A particle in a convex heptagon

The vertices are A(0, 0), B(6, 0), C(7, 5), D(7, 7), E(5, 7), F(2, 6) and G(0, 1). Bound the lowest eigenvalue λ of the continuum −∇² with hard walls.

Bounds are rounded outwards (lower ones down, upper ones up), and mean energies are rounded up. Gaps and errors come from the printed bounds.

Each side has a linear function d that vanishes on it, and a point's distance from it is d/|∇d|.

side | function | length | value at (4, 3) | length/distance
AB | d₁ = y | 6 | 3 | 2
BC | d₂ = y + 30 − 5x | √26 | 13 | 2
CD | d₃ = 7 − x | 2 | 3 | 2/3
DE | d₄ = 7 − y | 2 | 4 | 1/2
EF | d₅ = x + 16 − 3y | √10 | 11 | 10/11
FG | d₆ = 5x + 2 − 2y | √29 | 16 | 29/16
GA | d₇ = x | 1 | 4 | 1/4

The area is S = 38, the perimeter P = 24.646, and the last column adds up to Q = 8.1383. As d₁ + d₂ + d₆ = 32, the inradius is R ≤ 32/(1 + √26 + √29) ≤ 2.787. With j = 2.4048255… the first zero of J₀, the classical inequalities for convex regions give:

name | inequality | bound
Hersch | λ ≥ (π/2R)² | 0.3176
Makai | λ ≥ (πP/4S)² | 0.2594
Faber–Krahn | λ ≥ πj²/S | 0.4781
Pólya–Szegő | λ ≤ j²Q/2S | 0.6193
Pólya | λ ≤ (πP/2S)² | 1.038

Next, |∇ψ|² = (1/10)(∂xψ + 3∂yψ)² + (1/10)(3∂xψ − ∂yψ)². The longest chords in these directions are (7/3)×(1, 3) (between E and (8/3, 0)) and (32/17)×(3, −1) (between B and (6/17, 32/17)). On a chord t×v, the squared derivative along v costs at least π²/t², so λ ≥ π²(9/490 + 289/10240) ≥ 0.4598.

Barta's bound is the infimum of −∇²φ/φ for a positive φ. With φ = d₁^0.9 d₂^0.7 d₃^0.3 d₄^0.8 d₅^0.1 d₆^0.9 d₇^0.1 that ratio is

0.09/d₁² + 5.46/d₂² + 0.21/d₃² + 0.16/d₄² + 0.9/d₅² + 2.61/d₆² + 0.09/d₇² − 1.26/(d₁d₂) + 1.44/(d₁d₄) + 0.54/(d₁d₅) + 3.24/(d₁d₆) − 2.1/(d₂d₃) + 1.12/(d₂d₄) + 1.12/(d₂d₅) + 34.02/(d₂d₆) + 0.7/(d₂d₇) + 0.06/(d₃d₅) + 2.7/(d₃d₆) + 0.06/(d₃d₇) − 0.48/(d₄d₅) − 2.88/(d₄d₆) − 1.98/(d₅d₆) − 0.02/(d₅d₇) − 0.9/(d₆d₇).

Exact Bernstein coefficients on 13 triangles show it to be at least 0.397. At (3.8, 3.6), where d = (3.6, 14.6, 3.2, 3.4, 9, 13.8, 3.8), it is 0.3985. This bound is below Faber–Krahn's.

Crouzeix–Raviart elements prove λ₂ ≥ 1.13, so Temple's bound is mean − variance/(1.13 − mean). The trial states are d₁d₂d₃d₄d₅d₆d₇ times a polynomial. The mean energy and variance below belong to the polynomial that is best for Temple, and Rayleigh's upper bound has its own.

degree | terms | mean | variance | Temple | Rayleigh | gap/Rayleigh | time
0 | 1 | 0.6705 | 0.2893 | 0.0409 | 0.6705 | 94% | 10 ms
1 | 3 | 0.6015 | 0.19606 | 0.2305 | 0.5919 | 61% | 10 ms
2 | 6 | 0.630234 | 0.1445 | 0.3410 | 0.5649 | 40% | 10 ms
4 | 15 | 0.63767 | 0.09511 | 0.4444 | 0.5500 | 19% | 20 ms
6 | 28 | 0.6341 | 0.07464 | 0.4835 | 0.5459 | 11% | 50 ms
8 | 45 | 0.62637 | 0.06254 | 0.5021 | 0.5446 | 7.8% | 70 ms

Lehmann–Goerisch with 811 quintic finite-element functions gives 0.5435037 ≤ λ ≤ 0.5435044. Measured from the latter, Temple's error at degree 8 is about 38 times Rayleigh's. At C, with 168.7°, ψ grows as r^1.07, but these polynomials as r².